Power iteration with two-sided bounds for the Bose–Hubbard model on a ring of seven sites

The bonds ⟨ij⟩ are 1–2, 1–7, 2–3, 3–4, 4–5, 5–6, 6–7. N bosons have H = −Σ t(bᵢ†bⱼ + bⱼ†bᵢ) + Σ U nᵢ(nᵢ − 1)/2. Enclose the lowest eigenvalue E₀ for
  (a) N = 2; t = 1; U = 4
  (b) N = 2; t = 1; U = 1

Bounds are rounded outwards (lower ones down, upper ones up). Percentages come from the rounded numbers as printed.

(a) Use the symmetric wavefunction ψ of the N positions, labelled by the sites' occupations. A hop from a site with n bosons then carries a factor n. No off-diagonal element is positive, so by Perron–Frobenius some ground state is nonnegative and has every symmetry. Up to the site permutations (1 2 3 4 5 6 7) and (1 2)(3 7)(4 6), the amplitudes (with their weights) are ψ₁ on 2000000 (7), ψ₂ on 1100000 (14), ψ₃ on 1010000 (14), ψ₄ on 1001000 (14). The weight w counts the configurations that share an amplitude, times N!/Π nᵢ!. H is symmetric for the squared norm Σ wψ², and ⟨H⟩ = Σ wψ(Hψ)/Σ wψ². On the amplitudes, H acts as
  (Hψ)₁ = 4ψ₁ − 4ψ₂
  (Hψ)₂ = −2ψ₁ − 2ψ₃
  (Hψ)₃ = −2ψ₂ − 2ψ₄
  (Hψ)₄ = −2ψ₃ − 2ψ₄

For any positive ψ, E₀ lies between the least and the greatest ratio Hψ/ψ (Collatz–Wielandt), taken entry by entry. A well-chosen constant minus H amplifies the ground state. Apply 3 − H repeatedly, removing common factors. Each row gives valid bounds, rounded outwards, with the first entry that sets each, and the best are kept:
ψ | Hψ | least ratio | greatest ratio
(1, 1, 1, 1) | (0, −4, −4, −4) | −4.0000 (ψ₂) | 0.0000 (ψ₁)
(3, 7, 7, 7) | (−16, −20, −28, −28) | −5.3334 (ψ₁) | −2.8571 (ψ₂)
(25, 41, 49, 49) | (−64, −148, −180, −196) | −4.0000 (ψ₄) | −2.5600 (ψ₁)
(139, 271, 327, 343) | (−528, −932, −1228, −1340) | −3.9068 (ψ₄) | −3.4391 (ψ₂)
The last ψ has ⟨H⟩ = −16106216/4307513 ≤ −3.7390.

Hence −3.9068 ≤ E₀ ≤ −3.7390, a gap of 4.5% of the trial energy's depth below the best unsymmetrized configuration (at 0). Numerically (uncertified) E₀ ≈ −3.7526, so the lower bound has 92% of the slack.

(b) Now
  (Hψ)₁ = ψ₁ − 4ψ₂
  (Hψ)₂ = −2ψ₁ − 2ψ₃
  (Hψ)₃ = −2ψ₂ − 2ψ₄
  (Hψ)₄ = −2ψ₃ − 2ψ₄

Apply 1 − H repeatedly:
ψ | Hψ | least ratio | greatest ratio
(1, 1, 1, 1) | (−3, −4, −4, −4) | −4.0000 (ψ₂) | −3.0000 (ψ₁)
(4, 5, 5, 5) | (−16, −18, −20, −20) | −4.0000 (ψ₁) | −3.6000 (ψ₂)
(20, 23, 25, 25) | (−72, −90, −96, −100) | −4.0000 (ψ₄) | −3.6000 (ψ₁)
(92, 113, 121, 125) | (−360, −426, −476, −492) | −3.9360 (ψ₄) | −3.7699 (ψ₂)
(452, 539, 597, 617) | (−1704, −2098, −2312, −2428) | −3.9352 (ψ₄) | −3.7699 (ψ₁)
The last ψ has ⟨H⟩ = −61519724/15816794 ≤ −3.8895.

Hence −3.9352 ≤ E₀ ≤ −3.8895, a gap of 1.2% of the trial energy's depth below the best unsymmetrized configuration (at 0). Numerically E₀ ≈ −3.8903, so the lower bound has 98% of the slack.